Ten pairs in 20 random-matrix levels, with repulsive pairing

A grain has 20 twofold levels at ε₁, …, ε₂₀ = 0, 0.4, 1.9, 2.5, 4.4, 4.5, 5.4, 7.4, 7.4, 9.8, 10.9, 11.4, 12.1, 13.6, 14.8, 16, 16.2, 17.3, 18, 19. With b_i† creating a pair in level i and n_i = b_i†b_i = 0 or 1, H = Σ 2ε_i n_i − Σ G_ij b_i†b_j, where G_ij = −1 for all i and j. Bound the lowest energy E of 20 electrons that are all paired (184,756 states).

After allowing for any numerical error, bounds are rounded outwards (lower ones down, upper ones up). Gaps come from the printed numbers.

The best single filling of ten levels gives E ≤ 87.4 + 10 = 97.4. Second-order perturbation theory lowers that by 1²/2.2 + 1²/3.2 + 1²/4.6 + 1²/7 + … (100 terms) ≈ 6.245, to 91.155, which the bounds below show to be under E. ⟨H⟩ is linear in the positive matrix P_ij = ⟨b_i†b_j⟩ of trace 10, and a single pair's energies are ≥ 0.24, 1.33, 4.14, 5.62, …, so E ≥ 10·0.24 = 2.40. Yang's cap of 10·11/20 = 11/2 on P's eigenvalues gives E ≥ (11/2)·0.24 + (9/2)·1.33 ≥ 7.30.

Projected BCS gives E ≤ 94.604 and diagonalization gives E ≤ 94.436, a gain of 2.964 on the single filling, and gaps are shares of that. Minimizing ⟨H⟩ under more and more conditions that every state obeys (⪰ 0 marks a Gram matrix) gives lower bounds:
(1) P ⪰ 0, ⟨n_i⟩ ≤ 1 and Σ⟨n_i⟩ = 10 (210 moments, 60 ms): E ≥ 87.399, gap 237%. This optimum has |P(8,9)| = 0.15, above √((1 − ⟨n₈⟩)(1 − ⟨n₉⟩)) = √((1 − 1.00)(1 − 1.00)), which (2) forbids.
(2) Holes, ⟨b_i b_j†⟩ ⪰ 0 (210 moments, 80 ms): E ≥ 94.409, gap 0.91%.
(3) Positive density matrices for all 190 sets of two levels (400 moments, 0.6 s): E ≥ 94.409, no gain to these digits.
(4) ⟨n_i n_j⟩ ⪰ 0 and Σ_j ⟨n_i n_j⟩ = 10⟨n_i⟩ (400 moments, 0.6 s): E ≥ 94.409, no gain to these digits. This optimum violates (5), with the eigenvalue −0.0072 at k = 11.
(5) The 40 matrices ⟨m b_i†b_j + (1 − m) b_j b_i†⟩ ⪰ 0, with m = n_k or 1 − n_k and i, j ≠ k (400 moments, 1 s): E ≥ 94.409, no gain to these digits.
At (5), dropping (2) gives 94.288, (3) gives 94.409 and (4) gives 94.409.

Some of the moments at some of these optima (uncertified), beside the trial states':
optimum | (1) | (2) | (4) | projected BCS | diagonalization
⟨n₁⟩ | 1.00 | 1.00 | 1.00 | 1.00 | 1.00
⟨n₇⟩ | 1.00 | 0.99 | 0.99 | 0.99 | 0.99
⟨n₈⟩ | 1.00 | 0.98 | 0.98 | 0.99 | 0.98
⟨n₉⟩ | 1.00 | 0.98 | 0.98 | 0.99 | 0.98
⟨n₁₀⟩ | 1.00 | 0.95 | 0.95 | 0.98 | 0.95
⟨n₁₁⟩ | 0.00 | 0.04 | 0.04 | 0.02 | 0.04
⟨n₁₂⟩ | 0.00 | 0.02 | 0.02 | 0.01 | 0.02
⟨n₁₃⟩ | 0.00 | 0.02 | 0.02 | 0.01 | 0.02
⟨n₁₄⟩ | 0.00 | 0.01 | 0.01 | 0.01 | 0.01
⟨n₂₀⟩ | 0.00 | 0.005 | 0.005 | 0.004 | 0.005
P(10,1) | −0.14 | 0.01 | 0.01 | 0.01 | 0.01
P(10,9) | −0.11 | 0.03 | 0.03 | 0.02 | 0.02
P(10,11) | 0.00 | −0.15 | −0.15 | −0.06 | −0.15
P(10,12) | 0.00 | −0.11 | −0.11 | −0.06 | −0.10
P(10,20) | 0.00 | −0.02 | −0.02 | −0.03 | −0.02
P's top eigenvalue | 1.16 | 1.20 | 1.20 | 1.15 | 1.19

In all, E is 94.409 to 94.436, with the lower bound from step (2), whose own certificate isn't printed. Other sectors are bounded by separate runs of step (5) and of the trial states. A single electron added to level 11 blocks it and brings ε = 10.9, for an energy of 105.656 to 105.680, while 10 pairs have 94.409 to 94.436 and 11 have 117.123 to 117.149. The first minus the mean of the other two, an odd–even difference, is −0.137 to −0.086, so this odd state lies below the paired states' mean.